Closed-form bounds for an open chain of 10 sites in the Hubbard model

The 10 sites have one orbital each, and the nine bonds are 1–2–…–10. The Hamiltonian is H = −t Σ hᵢⱼ + U Σ nᵢ↑nᵢ↓, where hᵢⱼ = Σσ (c†ᵢσ cⱼσ + h.c.) hops along a bond. Here t = 1 and U = 4, so energies are in units of t.

We bracket E₀, the lowest energy of this finite lattice model with 10 electrons, from the bond graph and its spectrum. Working figures are rounded, while bounds come from interval arithmetic.

Bounds are rounded outwards (lower ones down, upper ones up), and working figures to the nearest. Gaps and percentages come from the printed bounds, and a percentage after “at least” is rounded down.

The graph is bipartite, with the five sites 1, 3, 5, 7 and 9 on one sublattice and five on the other, so by Lieb's theorem the ground state has spin 0. Its adjacency matrix A has no zero eigenvalues, and the eigenvalues are ±x, where y = x² solves y⁵ − 9y⁴ + 28y³ − 35y² + 15y − 1 = 0. So x = 1.9190, 1.6825, 1.3097, 0.8308 and 0.2846. Dropping the repulsion gives E₀ ≥ −2Σx ≥ −12.054.

Langer and Mattis's bound splits H − 10 by spin, into two copies of Tσ + Σsᵢ(nᵢσ − ½), where Tσ is one spin's hopping and sᵢ = 2nᵢ,−σ − 1 = ±1 is conserved. With s the diagonal matrix of those signs, each is at least −½tr√(A² + 1 − (As + sA)). Changing sign on one sublattice reverses only the last term, so by concavity it can be dropped:
E₀ ≥ 10 − tr√(A² + 1) ≈ 10 − 2(2.1639 + 1.9572 + 1.6478 + 1.3001 + 1.0397) = −6.2174, and the certified bound is E₀ ≥ −6.218.

Counting closed walks avoids the eigenvalues. From tr A² = 18, Jensen's inequality gives E₀ ≥ 10 − 10√(9/5 + 1) ≥ −6.734. The graph has nine bonds, eight two-bond paths and seven three-bond paths, so tr A⁴ = 2×9 + 4×8 = 50 and tr A⁶ = 2×9 + 12×8 + 6×7 = 156. The Gauss rule with these moments of y = x² has nodes at the roots of 4y² − 15y + 7, 0.546 and 3.204, with weights 5.282 and 4.718. It can only overestimate √(y + 1), whose fourth derivative is negative, so E₀ ≥ −6.242, which recovers 95% of the 0.516 that Jensen lost.

For upper bounds, let the two spins fill the negative levels of −A with opposite staggered potentials ±Δ. At Δ = 1.6, with ω = √(x² + Δ²), each eigenvalue ±x contributes −x²/ω to the hopping energy and Δ/ω to the total staggered moment.

x | eigenvalues | ω | x²/ω | Δ/ω
1.9190 | 2 | 2.4985 | 1.4739 | 0.6404
1.6825 | 2 | 2.3218 | 1.2192 | 0.6891
1.3097 | 2 | 2.0677 | 0.8296 | 0.7738
0.8308 | 2 | 1.8028 | 0.3829 | 0.8875
0.2846 | 2 | 1.6251 | 0.0498 | 0.9846

The hopping energy is −7.9108, and the moment per site is m = 0.79508. Each site's double occupancy is (1 − mᵢ²)/4, and uneven moments only lower the total, so this spin-density wave's repulsion is at most 10(1 − m²) ≈ 3.6785, and E₀ ≤ −4.232. A self-consistent unrestricted determinant reaches −4.248, with |n↑ − n↓| = 0.88 (1, 10), 0.77 (3, 4, 5, 6, 7, 8) and 0.76 (2, 9) on the sites in brackets.

The free determinant Φ can also be mixed with Σ(nᵢ↑ − ½)(nᵢ↓ − ½)Φ. Φ's bond orders pᵢⱼ = (sign A)ᵢⱼ are 0.858 (1–2), 0.500 (2–3), 0.747 (3–4), 0.544 (4–5) and 0.730 (5–6) up to symmetry. Before rounding, they have Σp⁴ = 2.3554 over all pairs and Σp³ = 3.0553 over bonds. By Wick's theorem the new state has norm² v = (10 + 2×2.3554)/16 = 0.9194, and lies (12.0532 + 2×3.0553)/(4v) = 4.9390 above Φ. This two-state mixture has about −2.0532 + 2.4695 − √(2.4695² + 16v), and gives E₀ ≤ −4.145.

A product of singlets puts the two-electron ground state on 1–2, 3–4, 5–6, 7–8 and 9–10 (2 − √8 = −0.8284 each). The other four bonds average to zero, so E₀ ≤ −4.142.

With the unrestricted determinant, −6.218 ≤ E₀ ≤ −4.248, a gap of 46% of that state's binding energy from separate sites. A Lanczos vector over 63,504 determinants reaches −5.380, so at least 57% of that gap is on the upper side. Redoing the closed-form constructions at other U, with Δ retuned (to 0, the free determinant, for U ≤ 1), gives:

U | E₀ ≥ | ≤ spin-density wave | ≤ two-state mixture | ≤ product of singlets | gap to the best of these
0.5 | −10.904 | −10.803 | −10.849 | −8.827 | 0.51%
1 | −9.933 | −9.553 | −9.732 | −7.807 | 2.1%
2 | −8.371 | −7.144 | −7.710 | −6.180 | 8.6%
8 | −3.924 | −2.215 | 2.358 | −2.360 | 66%
16 | −2.161 | −1.120 | 14.877 | −1.231 | 76%